3-state Potts model on the body-centred tetragonal lattice, with J₁, J₂, J₄ and J₅

The infinite body-centred tetragonal lattice consists of the integer points (x, y, z) with all three coordinates even or all odd, with metric R² = x² + y² + 3z². Each site has one of 3 colours s, and H = Σ J δ(sᵢ, sⱼ), counting each pair once, with couplings labelled by symmetry class.

class | R² | example | pairs per site
1 | 4 | (0,0,0) to (2,0,0) | 2
2 | 5 | (0,0,0) to (1,1,1) | 4
4 | 12 | (0,0,0) to (0,0,2) | 1
5 | 13 | (0,0,0) to (3,1,1) | 8

Bound the ground-state energy per site, E₀, for (J₁, J₂, J₄, J₅) = (−12, 12, 6, −7), (8, 3, −4, 1), (6, 3, 1, 1) and (3, 2, 1, −1).

With spatial averages P = ⟨δ(sᵢ, sⱼ)⟩, the energy per site is E = 2J₁P₁ + 4J₂P₂ + J₄P₄ + 8J₅P₅. An inequality that holds in every state of a small cluster can be averaged over all the cluster's symmetry images. That makes it a linear constraint on these moments in any configuration, periodic or not. Below, a, b, c, … are the values on a cluster's sites, in order, and brackets give the classes of their pairs. Each step adds a constraint that the last optimum violates, and minimizes E again. The steps were picked from a wider search, with the final certificate known.

For (−12, 12, 6, −7), E = −24P₁ + 48P₂ + 6P₄ − 56P₅. Term by term, E ≥ −80 at the moments (P₁, P₂, P₄, P₅) = (1, 0, 0, 1).
On the triangle a (−2,0,0), b (0,0,0), c (1,1,1) [ab in class 1; bc in 2; ac in 5], weights −1, 1, 1 give ⟨Σ N²⟩ = 3 − 2P₁ + 2P₂ − 2P₅ ≥ 1, or L₁ = 1 − P₁ + P₂ − P₅ ≥ 0. Here N is the total weight of the sites of one colour, and 3 integers with a given sum have the least Σ N² when as equal as possible. It was −1 at the last optimum; now linear programming gives E ≥ −56 at (0, 0, 0, 1).
On the triangle a (0,0,0), b (0,2,0), c (3,1,1) [ab in 1; ac, bc in 5], weights 1, 1, −1 give ⟨Σ N²⟩ = 3 + 2P₁ − 4P₅ ≥ 1, or L₂ = 1 + P₁ − 2P₅ ≥ 0. It was −1; now E ≥ −136/3 at (1/3, 0, 0, 2/3).
On (0,0,0), (3,1,1), (0,0,2) [ac in 4; ab, bc in 5], weights 1, −1, 1 give ⟨Σ N²⟩ = 3 + 2P₄ − 4P₅ ≥ 1, or L₃ = 1 + P₄ − 2P₅ ≥ 0. It was −1/3; now E ≥ −130/3 at (1/3, 0, 1/3, 2/3).
On the tetrahedron a (0,0,0), b (0,2,0), c (1,1,1), d (3,1,1) [ab, cd in 1; ac, bc in 2; ad, bd in 5], weights 1, 1, 1, −1 give ⟨Σ N²⟩ = 4 + 4P₂ − 4P₅ ≥ 1+1, or L₄ = 1 + 2P₂ − 2P₅ ≥ 0. It was −1/3; now E ≥ −40 at (1/2, 0, 0, 1/2).
On the tetrahedron a (0,0,0), b (1,1,1), c (3,1,1), d (0,0,2) [bc in 1; ab, bd in 2; ad in 4; ac, cd in 5], weights 1, 1, −1, 1 give ⟨Σ N²⟩ = 4 − 2P₁ + 4P₂ + 2P₄ − 4P₅ ≥ 1+1, or L₅ = 1 − P₁ + 2P₂ + P₄ − 2P₅ ≥ 0. It was −1/2; now E ≥ −39 at (1/2, 1/4, 1/2, 3/4).
On a (0,0,0), b (2,0,0), c (1,1,1), d (3,1,1), e (1,3,1), f (0,0,2), with [ab] for δ(a, b), add these lines, whose means follow the arrows:
  −4[ce] → −4P₁
  2([ac] + [bc] + [bd] + [cf]) → 8P₂
  [af] → P₄
  −([ad] + [df]) − 2([ae] + [be] + [ef]) → −8P₅
Over 3⁶ states the least sum is −5, so L₆ = 5 − 4P₁ + 8P₂ + P₄ − 8P₅ ≥ 0. It was −1/2; now E ≥ −182/5 at (3/5, 2/5, 3/5, 4/5).
On the sites of L₆, add:
  −([cd] + [ce]) → −2P₁
  [ac] + [bd] + [cf] → 3P₂
  [af] → P₄
  −([ad] + [ae] + [be] + [df] + [ef]) → −5P₅
Over 3⁶ states the least sum is −3, so L₇ = 3 − 2P₁ + 3P₂ + P₄ − 5P₅ ≥ 0. It was −2/5; now E ≥ −36 at (1/2, 1/4, 1, 3/4).
The certificate is E + 36 = 8L₁ + 6L₄ + 2L₆ + 4L₇, in which no term is negative. From above, a search of periodic cells suggests colour 1 where 3x − y ≡ 0, 2 mod 8; otherwise colour 2 (4-site cell). Per cell 4 of 8, 4 of 16, 4 of 4 and 24 of 32 pairs are alike, which matches the optimum, so E₀ = −36.
Relative to the ordering energy (a uniformly random configuration’s energy minus this one’s), −26/3 + 36 = 82/3, the gap went 161%, 73%, 34%, 27%, 15%, 11%, 1.5%, 0, and dropping one constraint reopens it to 3.7% (L₆) or 1.5% (L₇). Dropping just L₁ or L₄ costs nothing. For general couplings the multipliers are −2J₁ − 4J₂ − 4J₄ − 8J₅ on L₁, J₁ − J₂ − 2J₄ − 6J₅ on L₄, 2J₂ + J₄ + 4J₅ on L₆ and −2J₂ − 4J₅ on L₇. Varying J₄ alone, the proof holds for 4 ≤ J₄ ≤ 8.

For (8, 3, −4, 1), E = 16P₁ + 12P₂ − 4P₄ + 8P₅. With L₁ to L₇, E ≥ −4 at (0, 0, 1, 0).
On the sites of L₄, unit weights give ⟨Σ N²⟩ = 4 + 4P₁ + 4P₂ + 4P₅ ≥ 4+1+1, or L₈ = −1 + 2P₁ + 2P₂ + 2P₅ ≥ 0. It was −1; now E ≥ 0 at (0, 0, 1, 1/2).
On the tetrahedron a (0,0,0), b (2,0,0), c (1,−1,1), d (1,1,1) [ab, cd in 1; ac, ad, bc, bd in 2], unit weights give ⟨Σ N²⟩ = 4 + 4P₁ + 8P₂ ≥ 4+1+1, or L₉ = −1 + 2P₁ + 4P₂ ≥ 0. It was −1; now E ≥ 1 at (0, 1/4, 1, 1/4).
The certificate is E − 1 = 4L₈ + L₉ + 6P₁ + 4(1 − P₄). Take colour 1 at (0,0,0); colour 2 at (1,1,1); otherwise colour 3, with periods (2,2,0), (2,−2,0), (0,0,2) (4-site cell). Per cell 0 of 8, 4 of 16, 4 of 4 and 8 of 32 pairs are alike, which matches the optimum, so E₀ = 1.
Relative to the ordering energy, 32/3 − 1 = 29/3, the gap went 52%, 10%, 0, and dropping one constraint reopens it to 21% (L₈) or 10% (L₉). For general couplings the multipliers are 4J₅ on L₈, J₂ − 2J₅ on L₉, 2J₁ − 2J₂ − 4J₅ on P₁ and −J₄ on (1 − P₄). Varying J₄ alone, the proof holds for J₄ ≤ 0. Above 0 the structure is beaten by colour 1 where x + y + z ≡ 0 mod 4; colour 2 for 1; otherwise colour 3 (4-site cell), with moments (0, 1/4, 0, 1/4).

For (6, 3, 1, 1), E = 12P₁ + 12P₂ + P₄ + 8P₅. With L₁ to L₉, E ≥ 5 at (0, 1/4, 0, 1/4).
The certificate is E − 5 = 4L₈ + L₉ + 2P₁ + P₄. Take colour 1 where x + y + z ≡ 0 mod 4; colour 2 for 1; otherwise colour 3 (4-site cell). Per cell 0 of 8, 4 of 16, 0 of 4 and 8 of 32 pairs are alike, which matches the optimum, so E₀ = 5.
Relative to the ordering energy, 11 − 5 = 6, dropping one constraint reopens the gap to 33% (L₈) or 17% (L₉). In this structure (1,1,1) and its periodic copies can each change at no cost, and no two share a term, so the residual entropy is at least (1/4) ln 2 per site.

For (3, 2, 1, −1), E = 6P₁ + 8P₂ + P₄ − 8P₅. With L₁ to L₉, E ≥ −9/4 at (1/4, 1/8, 1/4, 5/8).
On (0,0,0), (4,0,0) [in a further class 6′, with R² = 16], unit weights give ⟨Σ N²⟩ = 2 + 2P₆′ ≥ 1+1, or P₆′ ≥ 0. On the tetrahedron a (1,1,−1), b (0,0,0), c (0,2,0), d (3,1,1) [bc in 1; ab, ac in 2; bd, cd in 5; ad in a further class 6, with R² = 16], weights 1, 1, 1, −1 give ⟨Σ N²⟩ = 4 + 2P₁ + 4P₂ − 4P₅ − 2P₆ ≥ 1+1, or 1 + P₁ + 2P₂ − 2P₅ − P₆ ≥ 0. On a (0,0,0), b (2,0,0), c (1,−1,1), d (1,1,1), e (1,3,1), f (0,0,2), g (2,0,2) [ab, cd, de, fg in 1; ac, ad, bc, bd, cf, cg, df, dg in 2; af, bg in 4; ae, be, ef, eg in 5; ag, bf in 6; ce in 6′], weights 1, 1, 1, 1, −1, 1, 1 give ⟨Σ N²⟩ = 7 + 4P₁ + 16P₂ + 4P₄ − 8P₅ + 4P₆ − 2P₆′ ≥ 4+4+1, or −1 + 2P₁ + 8P₂ + 2P₄ − 4P₅ + 2P₆ − P₆′ ≥ 0. Adding these three with weights 1, 2 and 1 cancels P₆ and P₆′ and leaves L₁₀ = 1 + 4P₁ + 12P₂ + 2P₄ − 8P₅ ≥ 0. It was −1; now E ≥ −2 at (0, 1/4, 0, 1/2).
The certificate is E + 2 = (5/2)L₂ + (1/2)L₃ + (5/4)L₉ + (1/4)L₁₀. Take colour 1 where x + y + z ≡ 0 mod 3; colour 2 for 2; otherwise colour 3 (3-site cell). Per cell 0 of 6, 3 of 12, 0 of 3 and 12 of 24 pairs are alike, which matches the optimum, so E₀ = −2.
Relative to the ordering energy, 7/3 + 2 = 13/3, the gap went 5.8%, 0, and dropping one constraint reopens it to 29% (L₂), 7.7% (L₉) or 5.8% (L₁₀). Dropping just L₃ costs nothing. The simpler choice of colour 1 everywhere has moments (1, 1, 1, 1), so the certificate's nonzero terms are L₉ = 5 and L₁₀ = 11, and it lies (5/4)·5 + (1/4)·11 = 9 above the lower bound.

The searches whose results were kept took 0.7 s.